A quantum dot of six unit cubes in two layers

Layer 1:
· A ·
B C ·
· D ·

Layer 2:
· · ·
· E F
· · ·

Layers are stacked along z, with x to the right and y up the page. Bound the lowest eigenvalue λ of the continuum −∇² in the union of A to F, with ψ = 0 on its surface. Which shared faces matter most to the lower bound?

Bounds are rounded outwards (lower ones down, upper ones up). Gaps and losses come from the printed bounds.

Enlarging the dot lowers λ, so the enclosing 3×3×2 box gives λ ≥ π²(1/9 + 1/9 + 1/4) ≥ 4.660. The ball of the same volume 6, with a radius just under 1.1273, lies lower too (Faber–Krahn), so λ ≥ π²/1.1273² ≥ 7.766. Along a wall-to-wall chord of length ℓ, the kinetic energy is at least π²/ℓ² per unit probability. Summed over the axis-parallel chords through a point, 1/ℓ² is 1/9 + 1/4 + 1/4 = 11/18 in C; 1/4 + 1/4 + 1 = 3/2 in E; 1/9 + 1 + 1 = 19/9 in A and D; 1/4 + 1 + 1 = 9/4 in B and F. So λ ≥ 11π²/18 ≥ 6.031.

A plane section, which costs at least its own lowest level (certified separately), can replace two of the chords. Each cube then pays for its section and for the chord normal to it.

normal | sections and their lower bounds | a cheapest cube | λ ≥
x | ACDE 8.10; B, F 19.73 | C: 8.10 + π²/4 | 10.56
y | BCEF 8.58; A, D 19.73 | C: 8.58 + π²/9 | 9.67
z | ABCD 8.10; EF 12.33 | C: 8.10 + π²/4 | 10.56

The inscribed 1×3×1 box ACD gives λ ≤ 19π²/9 ≤ 20.84. A better trial state mixes the normalized ground states of four boxes, each extended by zero: u₁ on ACD (1×3×1, level 20.84), u₂ on BC (2×1×1, level 22.21), u₃ on CE (1×1×2, level 22.21) and u₄ on EF (2×1×1, level 22.21). Where they overlap, (∫uᵢuⱼ, ∫∇uᵢ·∇uⱼ) is (0.429, 5.78) for u₁u₂ and u₁u₃; (0.360, 5.34) for u₂u₃ and u₃u₄. These are rounded to the safe side, and ψ = 10u₁ + 7u₂ + 7u₃ + 2u₄ has ∫ψ² ≥ 367.48 and ∫|∇ψ|² ≤ 6640.66, so λ ≤ 18.08.

Hersch's method gives each shared face its own number p, and adds p∫ψ² over that face to the energy on one side and −p∫ψ² on the other, which changes nothing in total. Each cube then separates into intervals with these Robin coefficients at their ends (∞ at walls), and λ is at least the lowest cube's level. The table gives each interval's two coefficients and its ground state, with rounded constants and coordinates measured within the cube, and adds up the exact levels, each rounded down.

cube | x ends: ground state | y | z | level ≥
A | (∞, ∞): sin(πx) | (−2.4, ∞): sinh(2.36(1−y)) | (∞, ∞): sin(πz) | 9.86 − 5.56 + 9.86 = 14.16
B | (∞, −2.4): sinh(2.36x) | (∞, ∞): sin(πy) | (∞, ∞): sin(πz) | −5.56 + 9.86 + 9.86 = 14.16
C | (2.4, ∞): sin(2.36(1−x)) | (2.4, 2.4): cos(1.84y − 0.92) | (∞, 1.5): sin(2.17z) | 5.58 + 3.36 + 4.72 = 13.66
D | (∞, ∞): sin(πx) | (∞, −2.4): sinh(2.36y) | (∞, ∞): sin(πz) | 9.86 − 5.56 + 9.86 = 14.16
E | (∞, 2.4): sin(2.36x) | (∞, ∞): sin(πy) | (−1.5, ∞): sinh(1.29(1−z)) | 5.58 + 9.86 − 1.66 = 13.78
F | (−2.4, ∞): sinh(2.36(1−x)) | (∞, ∞): sin(πy) | (∞, ∞): sin(πz) | −5.56 + 9.86 + 9.86 = 14.16

Hence λ ≥ 13.66, set by C, which beats the planes' 10.56. Subdividing tightens this. Each row below uses the optimal p on its grid for the lower bound, and Rayleigh–Ritz with piecewise triquadratic functions for the upper one. Graded parts grow as 1:3:5 from both ends.

parts per side | numbers p | functions | lower | upper | gap/upper | time
1 | 5 | 11 | 13.82 | 15.99 | 14% | 9 ms
2 equal | 92 | 207 | 14.26 | 15.66 | 8.9% | 30 ms
4 equal | 944 | 2303 | 14.79 | 15.48 | 4.5% | 0.2 s
4 graded | 944 | 2303 | 14.98 | 15.44 | 3.0% | 0.2 s
6 graded | 3420 | 8591 | 15.17 | 15.41 | 1.6% | 0.9 s

The undivided cubes give 13.82 with optimal p. Here one face at a time is held at p = 0, a plain Neumann cut, and the others are re-optimized.

face | size of its best p | λ ≥ | loss
B–C | 2.47 | 11.61 | 2.21
C–E | 1.51 | 12.07 | 1.75
A–C or C–D | 2.47 | 12.37 | 1.45
E–F | 2.47 | 13.07 | 0.75